Grand potential of free fermions on a three-dimensional net with coordination 2 and 5 at T = 1/4

The infinite net has sites A, B and C in each cell (r₁,r₂,r₃). The bonds are A–B, A–B(−1,0,0), A–B(0,−1,0), A–B(0,0,−1), A–C(0,−1,−1), B–C and their translates, where a bare letter means cell 0. Spinless fermions hop with the one-particle matrix h, whose elements are −1 on every bond, with site energies −1 on A, B and 1 on C measured from the chemical potential. With Boltzmann's constant 1, bound W = −1/6 − T ln 2 − Ω, where Ω is the grand potential per site.

Bounds are rounded outwards (lower ones down, upper ones up), and the gaps between them come from the printed numbers.

Over h's eigenvalues ε, Ω = ⟨ε⟩/2 − T⟨ln 2cosh(ε/2T)⟩. So W is the mean of g(x) = (1/4) ln cosh(2√x) over the spectrum of x = h². As a sum of T ln(1 + x/ν²) over Matsubara frequencies ν, g has derivatives of alternating sign. The absolute entries of h map the site weights (2, 2, 1) to (11, 11, 5), at most 11/2 times as much, so x ≤ 121/4.

Summing the squares in a row of hᵏ gives the diagonal of h²ᵏ.
At A and B, h²: 6×1² = 6; h⁴: 6² + 4×2² + 17×1² = 69; h⁶: 14² + 4×12² + 7² + 4×4² + 9×3² + 13×2² + 28×1² = 1046; h⁸: 69² + 3×38² + 36² + 4×23² + 8×21² + 20² + 2×14² + 2×12² + 6×10² + 2×9² + 4×8² + 6×6² + 17×4² + 4×3² + 39×2² + 26×1² = 18837.
At C, h²: 3×1² = 3; h⁴: 3² + 8×1² = 17; h⁶: 2×7² + 3² + 4×2² + 32×1² = 155; h⁸: 17² + 4×14² + 4×12² + 2×10² + 6×4² + 8×3² + 34×2² + 24×1² = 2177.

For k = 0, 1, …, the moments mₖ = ⟨xᵏ⟩ begin 1, 5, 155/3, 749, 39851/3, 264785, 16992755/3, 380669423/3. The means of (121/4 − x)xᵏ begin 101/4, 1195/12, 9767/12, 112483/12, 1644551/12, 28145935/12.

A Gauss, Radau or Lobatto rule replaces the spectrum by a few weighted nodes with the same moments up to order K, fixing none, one or both ends of x's range as nodes. The others are the roots of a polynomial that is orthogonal under the weight which vanishes at those ends. The rule integrates a Hermite interpolant of g, whose remainder has one sign, so rules with a node at 0 give lower bounds and the others upper bounds.
K = 1: Lobatto gives (101/121) g(0) + (20/121) g(121/4), so W ≥ 0.425.
   Gauss gives g(5), so W ≤ 0.945.
K = 2: Radau gives (16/31) g(0) + (15/31) g(31/3), so W ≥ 0.693.
   Radau gives 0.9599 g(1195/303) + 0.040147 g(121/4) ≈ 0.7869 + 0.1034, so W ≤ 0.891.
K = 3: Lobatto gives 0.4319 g(0) + 0.55190 g(8.1732) + 0.01617 g(121/4) ≈ 0 + 0.69327 + 0.04167, so W ≥ 0.734.
   Gauss, from the roots of 15x² − 276x + 605, gives 0.81549 g(2.5437) + 0.1845 g(15.86) ≈ 0.5093 + 0.3354, so W ≤ 0.845.
K = 4: Radau, from the roots of 110x² − 2835x + 12817, gives 0.33747 g(0) + 0.58257 g(5.848) + 0.079960 g(19.92) ≈ 0 + 0.603 + 0.165, so W ≥ 0.768.
   Radau, from the roots of 8701x² − 127334x + 221721, gives 0.7320 g(2.020) + 0.2600 g(12.61) + 0.007988 g(121/4) ≈ 0.394 + 0.417 + 0.021, so W ≤ 0.832.
K = 5: Lobatto, from the roots of x² − 22.208x + 87.382, gives 0.30597 g(0) + 0.57704 g(5.111) + 0.11314 g(17.10) + 0.0038493 g(121/4) ≈ 0 + 0.552 + 0.214 + 0.010, so W ≥ 0.776.
   Gauss, from the roots of 17842x³ − 568971x² + 4086983x − 4401738, gives 0.5823 g(1.304) + 0.3695 g(8.608) + 0.04824 g(21.98) ≈ 0.233 + 0.478 + 0.105, so W ≤ 0.816.

Gaps are relative to the last row's midpoint, W ≈ 0.796, and some odd K are skipped.
K | W ≥ | W ≤ | gap/W
6 | 0.784 | 0.811 | 3.4%
7 | 0.787 | 0.804 | 2.1%
8 | 0.790 | 0.802 | 1.5%
10 | 0.7932 | 0.7984 | 0.65%
12 | 0.7946 | 0.7971 | 0.31%
14 | 0.7953 | 0.7966 | 0.16%
These rules and 14 exact moments took 0.3 s. The high-temperature series begins 5/2 − 155/9 + 11984/45 − 774248/135 ≈ −5484, with growing terms. At K = 8, knowing only x ≤ 121/2 gives W ≤ 0.804, and having no ceiling W ≤ 0.804, which multiply the gap by 1.2 and 1.2.

Now reverse the hopping's sign on the bond A–B and its translates.
At A and B, h²: 6×1² = 6; h⁴: 6² + 4×2² + 17×1² = 69; h⁶: 14² + 4×12² + 7² + 8×3² + 15×2² + 29×1² = 982.
At C, h²: 3×1² = 3; h⁴: 3² + 8×1² = 17; h⁶: 2×7² + 3² + 32×1² = 139.
The moments become 1, 5, 155/3, 701, 33451/3, 588515/3, …, first differing at m₃. With the same K for both models, it takes K = 8 to prove that this raises Ω, by W ≤ 0.7897 against the old bound to more digits, W ≥ 0.7905.